Ground-state bootstrap of coupled anharmonic modes

On the whole of ℝ², with ħ = 1, H = ½(p_x² + p_y²) + V and
  V = −2x² + 0.25x⁴ + 2y² + y⁴ − 0.25x³y.
Bound the ground energy E₀ on both sides.

Bounds, including derived ones, are rounded outwards (lower ones down, upper ones up). Widths, growth factors and percentages come from the printed numbers.

The ground state is invariant under (x, y) → (−x, −y). The partial derivatives of V are
  V_x = x³ − 0.75x²y − 4x
  V_y = −0.25x³ + 4y³ + 4y
Stationarity, ⟨[H, O]⟩ = 0, gives
  O = xp_x: ⟨p_x²⟩ = ⟨x⁴⟩ − 0.75⟨x³y⟩ − 4⟨x²⟩
  O = yp_y: ⟨p_y²⟩ = −0.25⟨x³y⟩ + 4⟨y⁴⟩ + 4⟨y²⟩
  O = xp_y − yp_x: −0.25⟨x⁴⟩ − ⟨x³y⟩ + 0.75⟨x²y²⟩ + 4⟨xy³⟩ + 8⟨xy⟩ = 0
So E₀ = ⟨ε⟩, with ε = 0.75x⁴ − 0.75x³y + 3y⁴ − 4x² + 4y².

Every state has ⟨O†O⟩ ≥ 0, and the ground state also has ⟨O†[H, O]⟩ ≥ 0, as O cannot lower its energy. For O = ∂_x + W, with a polynomial W, these are ⟨P⟩ ≥ 0 and ⟨N⟩ ≥ 0, where
  P = xV_x + W² − W_x, N = ½V_xx − 2WV_x + 0.5|∇W|², and likewise in the other variables.

From below:
  O = ∂_x + 0.2x − 0.4y: P₁ = x⁴ − 0.75x³y − 3.96x² − 0.16xy + 0.16y² − 0.2
  O = ∂_y − 0.4x + 2.2y: P₂ = −0.25x³y + 4y⁴ + 0.16x² − 1.76xy + 8.84y² − 2.2
  ε − 0.5P₁ − 0.5P₂ = 0.25x⁴ − 0.25x³y + y⁴ − 2.1x² + 0.96xy − 0.5y² + 1.2
This equals −3.57 + vᵀGv, where the positive pivots of G's Gaussian elimination show that it is a sum of squares:
  v = (y², xy, x², 1), G = [1, 0, −0.05, −0.25; 0, 0.1, −0.125, 0.48; −0.05, −0.125, 0.25, −1.05; −0.25, 0.48, −1.05, 4.77], pivots ≈ 1.0, 0.10, 0.091, 0.059
Hence E₀ ≥ −3.57.

From above:
  O = ∂_x + 0.6x: N₃ = −1.2x⁴ + 0.9x³y + 6.3x² − 0.75xy − 1.82
  O = ∂_y + 2.9y: N₄ = 1.45x³y − 23.2y⁴ − 17.2y² + 6.205
  −ε − 0.65N₃ − 0.2N₄ = 0.03x⁴ − 0.125x³y + 1.64y⁴ − 0.095x² + 0.4875xy − 0.56y² − 0.058
This equals −0.4 + vᵀGv:
  v = (y², xy, x², 1), G = [1.64, 0, −0.12, −0.28; 0, 0.24, −0.0625, 0.24375; −0.12, −0.0625, 0.03, −0.0475; −0.28, 0.24375, −0.0475, 0.342], pivots ≈ 1.6, 0.24, 0.0049, 0.043
Hence E₀ ≤ 0.4.

Give weight 1 to x and y and weight 2 to each momentum. Both conditions, for all O up to a total weight, and stationarity, for products of two such O, form a semidefinite program in the moments. Its least and greatest ⟨H⟩ bound E₀, and its duals are checked exactly. The width between the bounds is relative to the zero-point energy, E₀ − min V ≈ 2.69.

constraints | free moments | lower | upper | width | seconds
⟨V⟩ with position moments only | 8 | −4.5942 | none | — | 0.01
weight 2, without ⟨O†[H, O]⟩ ≥ 0 | 7 | −3.45 | none | — | 0.01
weight 2 (8 operators) | 7 | −3.45 | −0.04 | 1.3 | 0.03
weight 3 (16 operators) | 15 | −2.05 | −0.19 | 0.69 | 0.04
weight 4 (30 operators) | 24 | −1.9157 | −1.60 | 0.12 | 0.1
weight 5 (50 operators) | 39 | −1.9069 | −1.8998 | 0.0026 | 0.4
weight 6 (80 operators) | 55 | −1.905875 | −1.9037 | 8.1×10⁻⁴ | 2
weight 7 (120 operators) | 79 | −1.9057924 | −1.9044 | 5.2×10⁻⁴ | 7
weight 8 (175 operators) | 104 | −1.90579063 | −1.90578971 | 3.4×10⁻⁷ | 35
weight 9 (245 operators) | 139 | −1.90579060 | −1.90579059 | 3.7×10⁻⁹ | 170

Trial states give E₀ ≤ −1.838 (Hartree product) and E₀ ≤ −1.90579029 (44 oscillator states a variable). The bootstrap's upper bound passes the first at weight 5.

With constraints left out at weight 5, each bound's distance from the opposite end of the best interval, [−1.90579060, −1.90579059], grows by the factor in brackets:

restriction | lower | upper
no O above weight 2 mixes variables | −1.927 (×19) | −1.73 (×29)
⟨O†O⟩ only without momenta | −1.9093 (×3.2) | −1.836 (×12)
⟨O†O⟩ only to weight 4 | −1.9073 (×1.4) | −1.864 (×7.0)
no O of weight 5 acts on x | −1.9157 (×8.9) | −1.62 (×48)
no O of weight 5 acts on y | −1.9077 (×1.7) | −1.834 (×12)

The same constraints bound other means. The further columns are uncertified.

mean of | certified at weight 5 | a loose optimum at weight 2, without ⟨O†[H, O]⟩ ≥ 0 | Hartree product state
x² | [4.179, 4.202] | 4.77 | 4.16
y² | [0.31493, 0.31590] | 0.42 | 0.30
xy | [0.7246, 0.7299] | 0.96 | 0.68
x⁴ | [20.75, 20.90] | 23.03 | 20.30
p_x² | [1.270, 1.301] | 0.097 | 1.33

The covariance of x and y is in [0.7246, 0.7299], so they are correlated. The variance of x is at least 4.179, so the dipole sum rule makes its polarizability at least 4 × 4.179² ≥ 69.856. A Gaussian with variances 0.18 and 0.18, centred at (−2, −0.34), gives E₀ ≤ −1.8119, above the best upper bound by 3.5% of the zero-point energy.